LiB⁶⁺ at a bond length of 0.7: a lower bound from the local energy of a Jastrow function, built term by term from a shortlist

Two electrons move around these fixed nuclei, with positions (x, y, z) in bohr:
  1: charge 5 at (0, 0, −0.124)
  2: charge 3 at (0, 0, 0.576)
E is the ground-state energy. In atomic units, without the constant repulsion between the nuclei, H = −∇²/2 + V, where ∇ acts on the coordinates of both electrons, u is the distance between them, and V is 1/u plus the sum over electrons and nuclei of −(charge)/(distance). Write Δ for ∇².
A variational calculation with many Gaussians gives −31.117, a little above E (computed). The task is to prove a lower bound without a basis set.

Terms that are alike share a coefficient, and are written as sums:
  Σ is over all the nuclei
  Σ_A is over nucleus 1
  Σ_B is over nucleus 2
  Σ_K is over the pair (1, 2), 0.70 apart
Inside a sum, a is an electron's distance from the first nucleus and b from the second. So |∇a| = 1 and Δa = 2/a, and c = ∇a·∇b is the cosine of the angle between the directions to the two nuclei. Also r² = x² + y² + z². A term for one electron stands for its sum over both.
Terms for both electrons depend on u and, inside a sum, on the electrons' distances a₁ and a₂ from the nucleus, on Hylleraas's coordinates s = a₁ + a₂ and t = a₁ − a₂, and on the scalar product h of their positions measured from it. In those terms p = a₁a₂, and c is instead h/p, the cosine of the angle between the electrons. Then
  |∇s|² = 2, |∇t|² = 2, |∇u|² = 2, |∇h|² = (s² + t²)/2, ∇s·∇t = 0, ∇s·∇u = s(1 − c)/u, ∇s·∇h = sc, ∇t·∇u = t(1 + c)/u, ∇t·∇h = −tc, ∇u·∇h = −u, Δs = 2s/p, Δt = −2t/p, Δu = 4/u, Δh = 0.
They may also use g = Σ(1/(0.05 + a²)), with a subscript for the electron.

The local energy of φ = exp(−S) is
  W = Hφ/φ = V + ΔS/2 − |∇S|²/2.
For any state ψ, integration by parts gives ⟨ψ|H − W|ψ⟩ = ∫|∇ψ − ψ∇φ/φ|²/2 ≥ 0, so E ≥ inf W (Barta's inequality). Here S must be finite inside the region. It may have cusps, but no kink across a surface, which would add a delta function to W. W is concave in the coefficients of S, so optimizing them is a convex problem with one constraint for each configuration, and only a few constraints are active. Adding a multiple of f to S changes W at the rate Δf/2 − ∇S·∇f. It can raise the best bound by at most its coefficient times the sum of these rates, weighted by the active constraints' Lagrange multipliers. Limits are for ε → 0⁺. Where W diverges, the constraint is that its leading coefficient is not negative, and the rates are those of that coefficient. The rates use the printed coefficients. Multipliers and optimized values are only computed. The multipliers add up to 1, apart from those where W diverges, and negligible ones are left out. “Proved” means that W ≥ the bound was verified for all configurations by interval arithmetic on boxes, with 1/r as a coordinate far away, and with each pole bounded through its coefficient. In six dimensions that is costly, so only the last S is proved. To keep it affordable, the optimization holds the coefficient of each pole at a nucleus above 0.06, and that of 1/u above 0.15. The proved bound is rounded down, and the gaps and the final percentage come from the printed energies.

Start with S = α Σ_A(a) + β Σ_B(a), a product of orbitals on all the nuclei. W's poles at the nuclei must not be negative, so α ≥ 5 and β ≥ 3. But far away all the ∇a are parallel, so |∇S|² tends to at least 128, and the best bound is only −64. S needs each cusp only near its own nucleus.

The first new term comes from a scan of logarithms and reciprocals of sums over the nuclei, with constants sized from the charges and the variational calculation. Every candidate in turn is added, with all the coefficients roughly optimized, and one is picked by how much of the gap to the computed E it closes, with a penalty for its length. The other candidates shown are sampled afterwards, favouring those that gain, but leaving out any that beat it or nearly tie.

Round 1. About 70 candidates are tried for a term γf, including these:
  f = ln(Σ(1/(1 + a)⁴)), for which, with m for the sum, ∇m = Σ((−4/(1 + a)⁵)∇a), Δm = Σ(20/(1 + a)⁶ − 8/(a(1 + a)⁵)) and Δf = Δm/m − |∇m|²/m².
  f = ln(1.5 Σ_A(exp(−4a)) + Σ_B(exp(−4a))).
  f = ln(Σ(1/(1 + a))), for which, with m for the sum, ∇m = Σ((−1/(1 + a)²)∇a), Δm = Σ(2/(1 + a)³ − 2/(a(1 + a)²)) and Δf = Δm/m − |∇m|²/m².
  f = ln(Σ(1/(1 + a)²)), for which, with m for the sum, ∇m = Σ((−2/(1 + a)³)∇a), Δm = Σ(6/(1 + a)⁴ − 4/(a(1 + a)³)) and Δf = Δm/m − |∇m|²/m².
  f = ln(5 Σ_A(exp(−2.5a)) + Σ_B(exp(−2.5a))).
With all the coefficients optimized again:
  f | best γ | bound
  ln(Σ(1/(1 + a)⁴)) | −1.1 | −35.8
  ln(1.5 Σ_A(exp(−4a)) + Σ_B(exp(−4a))) | −0.78 | −33.6
  ln(Σ(1/(1 + a))) | −8.9 | −37.9
  ln(Σ(1/(1 + a)²)) | −3.1 | −36.9
  ln(5 Σ_A(exp(−2.5a)) + Σ_B(exp(−2.5a))) | −2.3 | −33.0
Keep ln(5 Σ_A(exp(−2.5a)) + Σ_B(exp(−2.5a))), so that S = α Σ_A(a) + β Σ_B(a) + γ ln(5 Σ_A(exp(−2.5a)) + Σ_B(exp(−2.5a))).
Refined further, the optimum has γ ≈ −2.32, β ≈ 0.0672 and α ≈ −0.546, and before rounding gives inf W ≈ −33.06 (computed), which leaves a gap of 1.9 to the computed E.
At the optimum, the active constraints are:
  (1) electron 1 at (−0.4, 0, 0.1), 0.46 from nucleus 1; electron 2 at (0.4, 0, 0.1), 0.46 from nucleus 1; u ≈ 0.80: multiplier 1
  (2) electron 1 at (ε, 0, −0.124), on nucleus 1; electron 2 at (0.01, 0, 1.01), 0.43 from nucleus 2; u ≈ 1.1: εW → α − 2.42γ − 5 (to three digits), multiplier 5.1

Later terms often gain nothing until others are there, so a larger search, which is not shown, first makes a shortlist. From about 250 simple terms, sized in the same way, it adds many to S, picking each to reduce the mean square of W's shortfall below a goal near the computed E. It then drops the least useful of them until eight are left, and repeats the adding and dropping twice more.
The later rounds go back to the S of round 1, and only decide in what order to add these terms, and when to stop. Each optimizes roughly with every unused one, then fully with the three that look best, and keeps the best of those. Their pairs are tried too, and the best pair is kept instead if it does clearly better and none of the three gains much alone. Only then are the pairs shown, without near-ties. A few other terms are drawn at random for comparison. They are never kept, and are left out if they nearly tie with the best of the three, or beat it.

Round 2. The shortlist has eight candidates for a term δf, and these look best:
  f = u/(1 + u), Δf = 4/(u(1 + u)) − 8/(1 + u)² + 4u/(1 + u)³.
  f = Σ(1/((0.3 + a₁²)(0.3 + a₂²))).
  f = Σ_K(b/(0.2 + a)), Δf = Σ_K(2/(b(0.2 + a)) − 2b/(a(0.2 + a)²) − 2c/(0.2 + a)² + 2b/(0.2 + a)³).
Others, for comparison:
  f = Σ(t²/(0.5 + s + u)), Δf = Σ(4/(0.5 + s + u) − 4t²/(p(0.5 + s + u)) − 4t²(2 + c)/(u(0.5 + s + u)²) − 2st²/(p(0.5 + s + u)²) + 4st²(1 − c)/(u(0.5 + s + u)³) + 8t²/(0.5 + s + u)³).
  f = Σ_B(t²/(1 + u)²), Δf = Σ_B(4/(1 + u)² − 4t²/(p(1 + u)²) − 8t²(2 + c)/(u(1 + u)³) + 12t²/(1 + u)⁴).
  f = (g₁ + g₂)/(1 + u).
With all the coefficients optimized again:
  f | rates at (1), (2) | weighted sum | best δ | bound
  u/(1 + u) | −2.3, 0 | −2.3 | −0.21 | −32.60
  Σ(1/((0.3 + a₁²)(0.3 + a₂²))) | 52, 0 | 52 | 0.017 | −32.51
  Σ_K(b/(0.2 + a)) | 11, −17 | −76 | −0.0047 | −32.75
  Σ(t²/(0.5 + s + u)) | 1.7, −0.99 | −3.3 | no gain (meaning under about 1% of what is left to gain)
  Σ_B(t²/(1 + u)²) | 0.62, 0 | 0.62 | 0.20 | −32.94
  (g₁ + g₂)/(1 + u) | 130, 0 | 130 | 0.0018 | −32.83
Keep Σ(1/((0.3 + a₁²)(0.3 + a₂²))), so that S = α Σ_A(a) + β Σ_B(a) + γ ln(5 Σ_A(exp(−2.5a)) + Σ_B(exp(−2.5a))) + δ Σ(1/((0.3 + a₁²)(0.3 + a₂²))).
Refined further, the optimum has δ ≈ 0.0172, γ ≈ −2.63, β ≈ 0.103 and α ≈ −1.28, and before rounding gives inf W ≈ −32.51 (computed), which leaves a gap of 1.4.
At the optimum, the active constraints are:
  (1) electron 1 at (−0.18, 0, −0.11), 0.18 from nucleus 1; electron 2 at (0.98, 0, 0.47), 0.99 from nucleus 2; u ≈ 1.3: multiplier 0.57
  (2) electron 1 at (0.1, 0, −0.03), 0.14 from nucleus 1; electron 2 at (−0.29, 0, 0.51), 0.30 from nucleus 2; u ≈ 0.67: multiplier 0.43
  (3) electron 1 at (ε, 0, −0.124), on nucleus 1; electron 2 at (1.1, 0, 1.36), 1.4 from nucleus 2; u ≈ 1.8: εW → α − 2.42γ − 5 (to three digits), multiplier 1.6

Round 3. The shortlist has seven candidates for a term ηf, and those that look best include these:
  f = u/(1 + u).
  f = Σ_A(1/(0.2 + a²)), Δf = Σ_A(8a²/(0.2 + a²)³ − 6/(0.2 + a²)²).
Others, for comparison:
  f = Σ(t²/(1 + s)²), Δf = Σ(4/(1 + s)² − 4t²/(p(1 + s)²) − 4st²/(p(1 + s)³) + 12t²/(1 + s)⁴).
  f = Σ_A(u/(1 + s)²), Δf = Σ_A(4/(u(1 + s)²) − 4s(1 − c)/(u(1 + s)³) − 4su/(p(1 + s)³) + 12u/(1 + s)⁴).
  f = u/(0.3 + u), Δf = 4/(u(0.3 + u)) − 8/(0.3 + u)² + 4u/(0.3 + u)³.
One more from the shortlist is left out, because its weighted sum of rates is unreliable.
With all the coefficients optimized again:
  f | rates at (1), (2), (3) | weighted sum | best η | bound
  u/(1 + u) | −1.7, −0.58, 0 | −1.2 | −0.13 | −32.39
  Σ_A(1/(0.2 + a²)) | −6.5, −19, 0 | −12 | −0.0024 | −32.50
  Σ(t²/(1 + s)²) | −0.54, 0.25, −0.75 | −1.4 | no gain
  Σ_A(u/(1 + s)²) | −0.77, −0.20, −0.16 | −0.78 | −0.098 | −32.49
  u/(0.3 + u) | −1.1, −0.80, 0 | −0.97 | −0.13 | −32.42
Keep u/(1 + u), so that S = α Σ_A(a) + β Σ_B(a) + γ ln(5 Σ_A(exp(−2.5a)) + Σ_B(exp(−2.5a))) + δ Σ(1/((0.3 + a₁²)(0.3 + a₂²))) + ηu/(1 + u).
Refined further, the optimum has η ≈ −0.129, δ ≈ 0.0119, γ ≈ −2.59, β ≈ 0.1 and α ≈ −1.21, and before rounding gives inf W ≈ −32.39 (computed), which leaves a gap of 1.3.
At the optimum, the active constraints are:
  (1) electron 1 at (0.16, 0, −0.1), 0.16 from nucleus 1; electron 2 at (0.91, 0, 0.79), 0.93 from nucleus 2; u ≈ 1.2: multiplier 0.41
  (2) electron 1 at (0.05, 0, 0), 0.13 from nucleus 1; electron 2 at (0.3, 0, 0.55), 0.30 from nucleus 2; u ≈ 0.60: multiplier 0.35
  (3) electron 1 at (0.21, 0, −0.06), 0.22 from nucleus 1; electron 2 at (−0.85, 0, 0.7), 0.86 from nucleus 2; u ≈ 1.3: multiplier 0.24
  (4) electron 1 at (ε, 0, −0.124), on nucleus 1; electron 2 at (1.1, 0, 1.36), 1.4 from nucleus 2; u ≈ 1.8: εW → α − 2.42γ − 5 (to three digits), multiplier 1.9

Round 4. The shortlist has six candidates for a term ζf, and these look best:
  f = Σ_A(t²/((0.3 + s)(0.3 + u))).
  f = z/(0.2 + r²), Δf = 8r²z/(0.2 + r²)³ − 10z/(0.2 + r²)².
  f = Σ_A(1/(0.2 + a²)).
Others, for comparison:
  f = Σ_A(u³/(0.5 + s)³), Δf = Σ_A(24u/(0.5 + s)³ − 18su(1 − c)/(0.5 + s)⁴ − 6su³/(p(0.5 + s)⁴) + 24u³/(0.5 + s)⁵).
  f = Σ(t²/(0.2 + s)²), Δf = Σ(4/(0.2 + s)² − 4t²/(p(0.2 + s)²) − 4st²/(p(0.2 + s)³) + 12t²/(0.2 + s)⁴).
  f = Σ(t²u/(0.2 + s)²), Δf = Σ(4t²(2 + c)/(u(0.2 + s)²) + 4u/(0.2 + s)² − 4t²u/(p(0.2 + s)²) + 4st²(c − 1)/(u(0.2 + s)³) − 4st²u/(p(0.2 + s)³) + 12t²u/(0.2 + s)⁴).
  f = Σ_B(ln(0.2 + a²)), Δf = Σ_B(6/(0.2 + a²) − 4a²/(0.2 + a²)²).
With all the coefficients optimized again:
  f | rates at (1), (2), (3), (4) | weighted sum | best ζ | bound
  Σ_A(t²/((0.3 + s)(0.3 + u))) | −3.5, −7.0, 0.91, −1.1 | −5.8 | −0.088 | −32.26
  z/(0.2 + r²) | 5.1, −21, −0.17, 0 | −5.3 | no gain
  Σ_A(1/(0.2 + a²)) | −14, −22, 3.1, 0 | −13 | −0.0032 | −32.37
  Σ_A(u³/(0.5 + s)³) | 2.6, 3.6, −2.5, −0.62 | 0.55 | no gain
  Σ(t²/(0.2 + s)²) | −0.96, 1.6, 0.92, −1.7 | −2.8 | no gain
  Σ(t²u/(0.2 + s)²) | 0.36, 4.8, −1.8, −3.1 | −4.5 | no gain
  Σ_B(ln(0.2 + a²)) | −6.4, 13, −5.7, 0 | 0.56 | no gain
Some pairs, as ζf + κg:
  f | g | best ζ, κ | bound
  Σ_A(1/(0.2 + a²)) | z/(0.2 + r²) | −0.022, −0.044 | −32.18
  Σ_A(t²/((0.3 + s)(0.3 + u))) | Σ_A(1/(0.2 + a²)) | −0.12, 0.0077 | −32.24
Keep Σ_A(1/(0.2 + a²)) and z/(0.2 + r²), so that S = α Σ_A(a) + β Σ_B(a) + γ ln(5 Σ_A(exp(−2.5a)) + Σ_B(exp(−2.5a))) + δ Σ(1/((0.3 + a₁²)(0.3 + a₂²))) + ηu/(1 + u) + ζ Σ_A(1/(0.2 + a²)) + κz/(0.2 + r²).
Refined further, the optimum has κ ≈ −0.0446, ζ ≈ −0.0226, η ≈ −0.192, δ ≈ 0.0218, γ ≈ −2.89, β ≈ −0.0173 and α ≈ −1.91, and before rounding gives inf W ≈ −32.18 (computed), which leaves a gap of 1.1.
At the optimum, the active constraints are:
  (1) electron 1 at (0.142, 0, −0.075), 0.15 from nucleus 1; electron 2 at (0.223, 0, 0.438), 0.26 from nucleus 2; u ≈ 0.52: multiplier 0.5
  (2) electron 1 at (0.25, 0, −0.16), 0.25 from nucleus 1; electron 2 at (1.18, 0, 0.75), 1.2 from nucleus 2; u ≈ 1.3: multiplier 0.19
  (3) electron 1 at (0.29, 0, −0.14), 0.29 from nucleus 1; electron 2 at (−0.96, 0, 0.56), 0.96 from nucleus 2; u ≈ 1.4: multiplier 0.18
  (4) electron 1 at (0.23, 0, −0.12), 0.23 from nucleus 1; electron 2 at (−0.31, 0, 0.42), 0.35 from nucleus 2; u ≈ 0.76: multiplier 0.13
  (5) electron 1 at (ε, 0, −0.124), on nucleus 1; electron 2 at (0.22, 0, −0.49), 0.43 from nucleus 1; u ≈ 0.43: εW → α − 2.42γ − 5 (to three digits), multiplier 1.9

Round 5. The shortlist has four candidates for a term νf, and these look best:
  f = ln(Σ(exp(−4a))), for which, with m for the sum, ∇m = Σ((−4 exp(−4a))∇a), Δm = Σ((16 − 8/a) exp(−4a)) and Δf = Δm/m − |∇m|²/m².
  f = Σ_A(t²/((0.3 + s)(0.3 + u))).
  f = Σ_K(b/(0.2 + a)).
Others, for comparison:
  f = Σ_B(t²/((1 + s)²(1 + u))), Δf = Σ_B(4/((1 + s)²(1 + u)) − 4t²/(p(1 + s)²(1 + u)) − 4t²(2 + c)/(u(1 + s)²(1 + u)²) + 4t²/((1 + s)²(1 + u)³) − 4st²/(p(1 + s)³(1 + u)) + 4st²(1 − c)/(u(1 + s)³(1 + u)²) + 12t²/((1 + s)⁴(1 + u))).
  f = ln(0.1 Σ_A(exp(−10a)) + Σ_B(exp(−10a))).
  f = Σ_B(ln(0.5 + s)), Δf = Σ_B(2s/(p(0.5 + s)) − 2/(0.5 + s)²).
With all the coefficients optimized again:
  f | rates at (1), (2), (3), (4), (5) | weighted sum | best ν | bound
  ln(Σ(exp(−4a))) | −8.1, 23, 23, 5.8, −3.8 | −2.0 | −0.17 | −32.00
  Σ_A(t²/((0.3 + s)(0.3 + u))) | −2.3, −0.41, 1.8, 2.2, −2.1 | −4.6 | no gain
  Σ_K(b/(0.2 + a)) | 16, 7.2, 6.9, 11, −17 | −20 | −0.011 | −32.02
  Σ_B(t²/((1 + s)²(1 + u))) | 0.079, 0.031, 0.080, 0.21, 0 | 0.087 | no gain
  ln(0.1 Σ_A(exp(−10a)) + Σ_B(exp(−10a))) | −32, 56, 56, 3.6, −9.9 | −14 | −0.0099 | −32.10
  Σ_B(ln(0.5 + s)) | 2.2, −2.4, −2.4, −0.23, 0 | 0.18 | 0.27 | −32.16
Keep ln(Σ(exp(−4a))), so that S = α Σ_A(a) + β Σ_B(a) + γ ln(5 Σ_A(exp(−2.5a)) + Σ_B(exp(−2.5a))) + δ Σ(1/((0.3 + a₁²)(0.3 + a₂²))) + ηu/(1 + u) + ζ Σ_A(1/(0.2 + a²)) + κz/(0.2 + r²) + ν ln(Σ(exp(−4a))).
Refined further, the optimum has ν ≈ −0.168, κ ≈ −0.0545, ζ ≈ −0.0249, η ≈ −0.273, δ ≈ 0.0214, γ ≈ −2.07, β ≈ −0.033 and α ≈ −0.566, and before rounding gives inf W ≈ −32 (computed), which leaves a gap of 0.88.
At the optimum, the active constraints are:
  (1) electron 1 at (0.103, 0, −0.14), 0.10 from nucleus 1; electron 2 at (0.384, 0, 0.12), 0.45 from nucleus 1; u ≈ 0.38: multiplier 0.29
  (2) electron 1 at (−0.25, 0, −0.09), 0.25 from nucleus 1; electron 2 at (0.25, 0, −0.09), 0.25 from nucleus 1; u ≈ 0.50: multiplier 0.25
  (3) electron 1 at (0.25, 0, −0.12), 0.25 from nucleus 1; electron 2 at (1.22, 0, 0.35), 1.2 from nucleus 2; u ≈ 1.1: multiplier 0.25
  (4) electron 1 at (0.12, 0, 0.04), 0.20 from nucleus 1; electron 2 at (0.21, 0, 0.54), 0.21 from nucleus 2; u ≈ 0.51: multiplier 0.2
  (5) electron 1 at (0.33, 0, 0.01), 0.36 from nucleus 1; electron 2 at (−0.33, 0, 0.01), 0.36 from nucleus 1; u ≈ 0.66: multiplier 0.01
  (6) electron 1 at (ε, 0, −0.124), on nucleus 1; electron 2 at (0.22, 0, −0.49), 0.43 from nucleus 1; u ≈ 0.43: εW → α − 2.42γ − 3.77ν − 5 (to three digits), multiplier 1.3

Round 6. The shortlist has three candidates for a term τf:
  f = Σ_K(b/(0.2 + a)).
  f = Σ(t²/(0.5 + s)³), Δf = Σ(4/(0.5 + s)³ − 4t²/(p(0.5 + s)³) − 6st²/(p(0.5 + s)⁴) + 24t²/(0.5 + s)⁵).
  f = Σ_A(t²/((0.3 + s)(0.3 + u))).
Others, for comparison:
  f = Σ_B(ln(1 + a)), Δf = Σ_B(2/(a(1 + a)) − 1/(1 + a)²).
  f = 1/Σ(1/(0.1 + a)), for which, with m for the sum, ∇m = Σ((−1/(0.1 + a)²)∇a), Δm = Σ(2/(0.1 + a)³ − 2/(a(0.1 + a)²)) and Δf = 2|∇m|²/m³ − Δm/m².
With all the coefficients optimized again:
  f | rates at (1), (2), (3), (4), (5), (6) | weighted sum | best τ | bound
  Σ_K(b/(0.2 + a)) | −8.3, 18, 8.9, 25, 15, −17 | −13 | −0.013 | −31.92
  Σ(t²/(0.5 + s)³) | −1.4, 2.3, 0.91, 2.3, 1.5, −1.8 | −1.5 | no gain
  Σ_A(t²/((0.3 + s)(0.3 + u))) | −7.4, 3.1, −1.3, −2.4, 2.1, −2.1 | −4.9 | −0.072 | −31.93
  Σ_B(ln(1 + a)) | −0.46, −0.46, −2.4, 3.9, −0.044, 0 | −0.069 | no gain
  1/Σ(1/(0.1 + a)) | 1.3, −1.6, −3.0, 0.083, −2.1, 0.79 | 0.25 | 0.37 | −31.95
Some pairs, as τf + ξg:
  f | g | best τ, ξ | bound
  Σ_A(t²/((0.3 + s)(0.3 + u))) | Σ(t²/(0.5 + s)³) | −0.13, 0.14 | −31.78
  Σ_K(b/(0.2 + a)) | Σ_A(t²/((0.3 + s)(0.3 + u))) | −0.022, −0.10 | −31.65
  Σ_K(b/(0.2 + a)) | Σ(t²/(0.5 + s)³) | −0.012, −0.034 | −31.91
Keep Σ_K(b/(0.2 + a)) and Σ_A(t²/((0.3 + s)(0.3 + u))), so that S = α Σ_A(a) + β Σ_B(a) + γ ln(5 Σ_A(exp(−2.5a)) + Σ_B(exp(−2.5a))) + δ Σ(1/((0.3 + a₁²)(0.3 + a₂²))) + ηu/(1 + u) + ζ Σ_A(1/(0.2 + a²)) + κz/(0.2 + r²) + ν ln(Σ(exp(−4a))) + τ Σ_K(b/(0.2 + a)) + ξ Σ_A(t²/((0.3 + s)(0.3 + u))).
Refined further, the optimum has ξ ≈ −0.1, τ ≈ −0.0218, ν ≈ −0.0957, κ ≈ 0.0238, ζ ≈ −0.0178, η ≈ −0.37, δ ≈ 0.00635, γ ≈ −1.96, β ≈ 0.339 and α ≈ −0.412, and before rounding gives inf W ≈ −31.65 (computed), which leaves a gap of 0.53.
At the optimum, the active constraints are:
  (1) electron 1 at (−0.03, 0, −0.34), 0.22 from nucleus 1; electron 2 at (0.29, 0, 0.1), 0.37 from nucleus 1; u ≈ 0.54: multiplier 0.429
  (2) electron 1 at (0.094, 0, −0.071), 0.11 from nucleus 1; electron 2 at (0.168, 0, 0.153), 0.32 from nucleus 1; u ≈ 0.24: multiplier 0.25
  (3) electron 1 at (0.04, 0, −0.36), 0.24 from nucleus 1; electron 2 at (0.36, 0, 0.66), 0.37 from nucleus 2; u ≈ 1.1: multiplier 0.18
  (4) electron 1 at (0.15, 0, −0.02), 0.18 from nucleus 1; electron 2 at (0.26, 0, 0.57), 0.26 from nucleus 2; u ≈ 0.60: multiplier 0.14
  (5) electron 1 at (0, 0, −0.09), 0.034 from nucleus 1; electron 2 at (0.6/ε, 0, −0.8/ε), far away: multiplier 0.001
  (6) electron 1 at (ε, 0, −0.124), on nucleus 1; electron 2 at (0.6/ε, 0, −0.8/ε), far away: εW → α − 2.42γ − 3.77ν − 17.5τ − 5 (to three digits), multiplier 0.64

Round 7. The shortlist has one candidate for a term θf:
  f = Σ(t²/(0.5 + s)³).
Others, for comparison:
  f = Σ(h/(0.5 + s)²), Δf = Σ(−4hs/(p(0.5 + s)³) − 4sc/(0.5 + s)³ + 12h/(0.5 + s)⁴).
  f = Σ(t²/(1 + s + u)), Δf = Σ(4/(1 + s + u) − 4t²/(p(1 + s + u)) − 4t²(2 + c)/(u(1 + s + u)²) − 2st²/(p(1 + s + u)²) + 4st²(1 − c)/(u(1 + s + u)³) + 8t²/(1 + s + u)³).
  f = Σ_K(1/(0.05 + ab)), Δf = Σ_K(−2a/(b(0.05 + ab)²) − 2b/(a(0.05 + ab)²) − 2c/(0.05 + ab)² + 2a²/(0.05 + ab)³ + 2b²/(0.05 + ab)³ + 4abc/(0.05 + ab)³).
  f = Σ_B(ln(0.2 + a²)).
With all the coefficients optimized again:
  f | rates at (1), (2), (3), (4), (5), (6) | weighted sum | best θ | bound
  Σ(t²/(0.5 + s)³) | 1.6, 0.45, 1.6, 2.0, 0, 0 | 1.4 | 0.19 | −31.48
  Σ(h/(0.5 + s)²) | 1.79, −3.56, 2.36, −2.34, 0, 0 | −0.025 | no gain
  Σ(t²/(1 + s + u)) | 0.29, 0.14, 0.46, 0.62, −42, −1.3 | −0.54 | no gain
  Σ_K(1/(0.05 + ab)) | 120, 36, 120, 100, −1900, −280 | −85 | −0.00014 | −31.64
  Σ_B(ln(0.2 + a²)) | −5.35, 13.8, −10.5, 8.47, 12.0, 0 | 0.46 | 0.052 | −31.62
Keep Σ(t²/(0.5 + s)³), so that S = α Σ_A(a) + β Σ_B(a) + γ ln(5 Σ_A(exp(−2.5a)) + Σ_B(exp(−2.5a))) + δ Σ(1/((0.3 + a₁²)(0.3 + a₂²))) + ηu/(1 + u) + ζ Σ_A(1/(0.2 + a²)) + κz/(0.2 + r²) + ν ln(Σ(exp(−4a))) + τ Σ_K(b/(0.2 + a)) + ξ Σ_A(t²/((0.3 + s)(0.3 + u))) + θ Σ(t²/(0.5 + s)³).
Refined further, the optimum has θ ≈ 0.187, ξ ≈ −0.164, τ ≈ −0.0182, ν ≈ −0.0701, κ ≈ 0.022, ζ ≈ −0.0146, η ≈ −0.419, δ ≈ 0.00494, γ ≈ −2.14, β ≈ 0.293 and α ≈ −0.703, and before rounding gives inf W ≈ −31.48 (computed), which leaves a gap of 0.36.

With the coefficients rounded one at a time, optimizing the rest again, and with room left for the interval arithmetic,
  S = −0.762 Σ_A(a) + 0.287 Σ_B(a) − 2.17 ln(5 Σ_A(exp(−2.5a)) + Σ_B(exp(−2.5a))) + 0.0065 Σ(1/((0.3 + a₁²)(0.3 + a₂²))) − 0.41u/(1 + u) − 0.016 Σ_A(1/(0.2 + a²)) + 0.02z/(0.2 + r²) − 0.07 ln(Σ(exp(−4a))) − 0.018 Σ_K(b/(0.2 + a)) − 0.167 Σ_A(t²/((0.3 + s)(0.3 + u))) + 0.19 Σ(t²/(0.5 + s)³)
is proved to give E ≥ −31.51. Without the electrons' repulsion the energy would be −33.97 (computed), so the bound recovers about 86% of what the repulsion adds.